Quantum bond vibrations in [14]annulene, C₁₄H₁₄

In a Su–Schrieffer–Heeger model without Coulomb terms, 14 π electrons in all, each of spin ½, move on 14 carbon atoms, bonded along 1–2–3–4–5–6–7–8–9–10–11–12–13–14–1. The one-electron matrix h has −t on each of the 14 bonds, and each t is the coordinate of its own untruncated oscillator, with the potential (t − 1)²/κ and the quantum ω. In units of an unstrained bond's hopping, κ = 0.5 and ω = 0.1. Enclose the ground energy E, counted from the free oscillators' zero-point energy.

Bounds are rounded outwards (lower ones down, upper ones up), and both terms of a bond's energy are rounded so as to lower it. The tables' gaps come from the printed numbers.

At t = 1, det(x + h) = (x − 2)(x + 2)(x³ + x² − 2x − 1)²(x³ − x² − 2x + 1)². The occupied Hückel levels are −2.000, −1.802, −1.802, −1.247, −1.247, −0.445, −0.445, which give −17.976. A Lewis structure that doubles 1–14, 2–3, 4–5, 6–7, 8–9, 10–11, 12–13, at t = 1.5, gives E ≤ −7·2.5 = −17.5.

At any geometry the electrons' energy is at least −tr|X|, with X = h − μ, and tr|X| ≤ tr(A + XA⁻¹X)/2 for every matrix A > 0. That is quadratic in the t's, so H lies above a set of softened harmonic oscillators. For μ = 0 and a diagonal A, each atom adds −A/2. A bond gains −ct², with c the mean of 1/A on its two atoms, and its ground energy is −c/(1 − κc) + (ω/2)(√(1 − κc) − 1).
A = 1.9, as in McClelland's bound, gives E ≥ −14·0.95 − 14(0.7143 + 0.0071) = −23.3996.

From above, relaxing the bonds to t = 1 + κp, with p the bond order, moves the levels to −2.64, −2.38, −2.38, −1.65, −1.65, −0.59, −0.59, at an elastic cost of 2.885. From the unrounded levels, that determinant gives E ≤ −20.860, and mixing in states with one phonon and one electron–hole pair gives E ≤ −20.899 (30 ms). The unrounded levels' HOMO–LUMO gap goes from 0.890 to 1.176. The tables give upper minus lower bound relative to the upper bound's gain over Hückel, here 2.923. The choice A = |X|, with μ at the Fermi level, makes the inequality exact at one geometry. At the relaxed one its diagonal is 1.70, 1.70, 1.70, 1.70, 1.70, 1.70, 1.70, 1.70, 1.70, 1.70, 1.70, 1.70, 1.70, 1.70. The first row is worked above, and each later bound is a separate certificate with a full matrix A.
A | E ≥ | gap
a number | −23.3996 | 86%
|X| with every t ≈ 1.32 | −21.030 | 4.5%
|X| at the relaxed geometry | −21.030 | 4.5%
optimized (6 ms) | −21.027 | 4.4%

At the relaxed geometry the comparison potential touches the true one and is convex, so for classical nuclei that geometry is the global minimum (to 10⁻⁶ in energy). The optimized A leaves frequencies of 0.66, 0.67, 0.67, 0.70, 0.70, 0.75, 0.75, 0.79, 0.79, 0.83, 0.83, 0.86, 0.86, 0.87 times ω. Against the determinant it loses 0.167, 1.7% of that in the potential's minimum and 98.3% in zero-point energy, while the phonon admixture gains 0.039. Uncertified:
bonds | Hückel p | relaxed t | mean t in the lower bound
1–2, 1–14, 2–3, 3–4, 4–5, 5–6, 6–7, 7–8 and 6 more | 0.64 | 1.32 | 1.32

one change | range of relaxed t | E ≥, relaxed A | E ≥, optimized A | E ≤ | gap
ω = 0.03 | as above | −20.912 | −20.912 | −20.873 | 1.3%
ω = 0.3 | as above | −21.367 | −21.343 | −20.965 | 13%
ω = 0.5 | as above | −21.704 | −21.644 | −21.019 | 21%
ω = 1 | as above | −22.546 | −22.346 | −21.124 | 39%
κ = 0.1 | 1.06 | −18.591 | −18.591 | −18.562 | 4.9%
κ = 0.2 | 1.13 | −19.203 | −19.202 | −19.148 | 4.6%
κ = 0.3 | 1.19 | −19.813 | −19.812 | −19.732 | 4.6%
κ = 1.2 | 1.60 to 1.93 | unstable | −25.264 | −24.974 | 4.1%
κ = 1.5 | 1.58 to 2.28 | unstable | −27.109 | −26.795 | 3.6%